Spectral gap of a quantum graph with 14 vertices and 22 wires

The wires are AB, AC, AD, BE, BK, CG, CN, DG, DI, EF, EG, EH, FG, FH, FI, GL, IJ, IK, JL, JM, KM, LM of length 1. The Hamiltonian is −d²/dx², with ψ continuous and outgoing slopes that add up to zero at each vertex, so λ₁ = 0. Bound the gap λ₂. How far does it fall when a wire is cut at its midpoint?

Bounds are rounded outwards (lower ones down, upper ones up). Percentages and ratios come from the printed bounds.

Cutting CN disconnects the graph, so rearrangement compares it only with an interval of the same length 22 (Nicaise): λ₂ ≥ π²/484 ≥ 0.0203.

From above, take ψ linear on each wire, with A = 6, B = 2, C = 9, D = 2, E = 3, F = 2, G = 2, H = 3, I = −3, J = −9, K = −5, L = −7, M = −9, N = 12.

wire | ℓ | ∫ψ′² | ∫ψ | ∫ψ²
AB | 1 | 16 | 4 | 52/3
AC | 1 | 9 | 15/2 | 57
AD | 1 | 16 | 4 | 52/3
BE | 1 | 1 | 5/2 | 19/3
BK | 1 | 49 | −3/2 | 19/3
CG | 1 | 49 | 11/2 | 103/3
CN | 1 | 9 | 21/2 | 111
DG | 1 | 0 | 2 | 4
DI | 1 | 25 | −1/2 | 7/3
EF | 1 | 1 | 5/2 | 19/3
EG | 1 | 1 | 5/2 | 19/3
EH | 1 | 0 | 3 | 9
FG | 1 | 0 | 2 | 4
FH | 1 | 1 | 5/2 | 19/3
FI | 1 | 25 | −1/2 | 7/3
GL | 1 | 81 | −5/2 | 13
IJ | 1 | 36 | −6 | 39
IK | 1 | 4 | −4 | 49/3
JL | 1 | 4 | −8 | 193/3
JM | 1 | 0 | −9 | 81
KM | 1 | 16 | −7 | 151/3
LM | 1 | 4 | −8 | 193/3
all | 22 | 347 | 3/2 | 1856/3

With its mean removed, λ₂ ≤ 347/(1856/3 − (3/2)²/22) = 91608/163301 ≤ 0.5610.

On all such functions, ∫ψ′² − 0.54∫ψ² has the diagonal (2.46, 2.46, 2.46, 2.46, 3.28, 3.28, 4.1, 1.64, 3.28, 2.46, 2.46, 2.46, 2.46, 0.82) and the off-diagonals −1.09 for ℓ = 1. Of its pivots 2.46, 1.98, 1.86, 1.66, 2.57, 2.82, 0.188, −13.7, 4.23, 2.18, 2.31, 2.00, 0.529, 0.063, one is negative, so these functions' gap exceeds 0.54. The rest of a general ψ vanishes at the vertices, adds its energy without a cross term, and costs at least π². By Cauchy–Schwarz, 1/λ₂ ≤ 1/0.54 + 1/π², so λ₂ ≥ 0.5119. Dividing the wires into equal elements, the same two arguments give:

length | nodes | lower | upper | width/upper | time
1 | 14 | 0.527 | 0.558 | 5.6% | 8 ms
1/2 | 36 | 0.5317 | 0.5390 | 1.4% | 3 ms
1/4 | 80 | 0.5327 | 0.5346 | 0.36% | 4 ms
1/8 | 168 | 0.53295 | 0.53341 | 0.086% | 20 ms

On a wire of length ℓ, a solution of energy k² is fixed by its end values, which allows an exact count. The number of levels below k² is Σ⌊kℓ/π⌋ plus the number of negative Gaussian pivots of the vertex matrix with diagonal Σ cot kℓ and off-diagonals −1/sin kℓ.

Here every kℓ is below π, so only the pivots count.

k | pivots, A to N | count
0.73009 | 3.35, 2.68, 2.51, 2.23, 3.46, 3.82, −0.019, 279, 5.60, 2.95, 3.08, 2.69, 0.592, 1.9×10⁻⁵ | 1
0.7301 | 3.35, 2.68, 2.51, 2.23, 3.46, 3.82, −0.019, 276, 5.60, 2.95, 3.08, 2.69, 0.592, −7.5×10⁻⁵ | 2

The count alone gives 0.533031 ≤ λ₂ ≤ 0.533047, and its lower bound is 26 times the first one.

A cut only removes a constraint, so it cannot raise λ₂. The same count is repeated for each wire that lies on a loop.

cut | trial ψ at its vertices | new λ₂ ≥ | new λ₂ ≤ | change of midpoint
GL | 2, −7 | 0.28386 | 0.28387 | −47%
BK | 2, −5 | 0.35782 | 0.35783 | −33%
CG | 9, 2 | 0.28200 | 0.28201 | −47%
IJ | −3, −9 | 0.38881 | 0.38882 | −27%
DI | 2, −3 | 0.41153 | 0.41154 | −23%
FI | 2, −3 | 0.39006 | 0.39007 | −27%
AB | 6, 2 | 0.40183 | 0.40184 | −25%
AD | 6, 2 | 0.45095 | 0.45096 | −15%
KM | −5, −9 | 0.40680 | 0.40681 | −24%
AC | 6, 9 | 0.39690 | 0.39691 | −26%
IK | −3, −5 | 0.51503 | 0.51504 | −3.4%
JL | −9, −7 | 0.51787 | 0.51789 | −2.8%
LM | −7, −9 | 0.50675 | 0.50676 | −4.9%
BE | 2, 3 | 0.44771 | 0.44772 | −16%
EF | 3, 2 | 0.52720 | 0.52721 | −1.1%
EG | 3, 2 | 0.52094 | 0.52096 | −2.3%
FH | 2, 3 | 0.51241 | 0.51242 | −3.9%
DG | 2, 2 | 0.53264 | 0.53265 | −0.07%
EH | 3, 3 | 0.53268 | 0.53269 | −0.07%
FG | 2, 2 | 0.52532 | 0.52533 | −1.4%
JM | −9, −9 | 0.53179 | 0.53180 | −0.23%

Among these, the largest fall is 47%, for CG.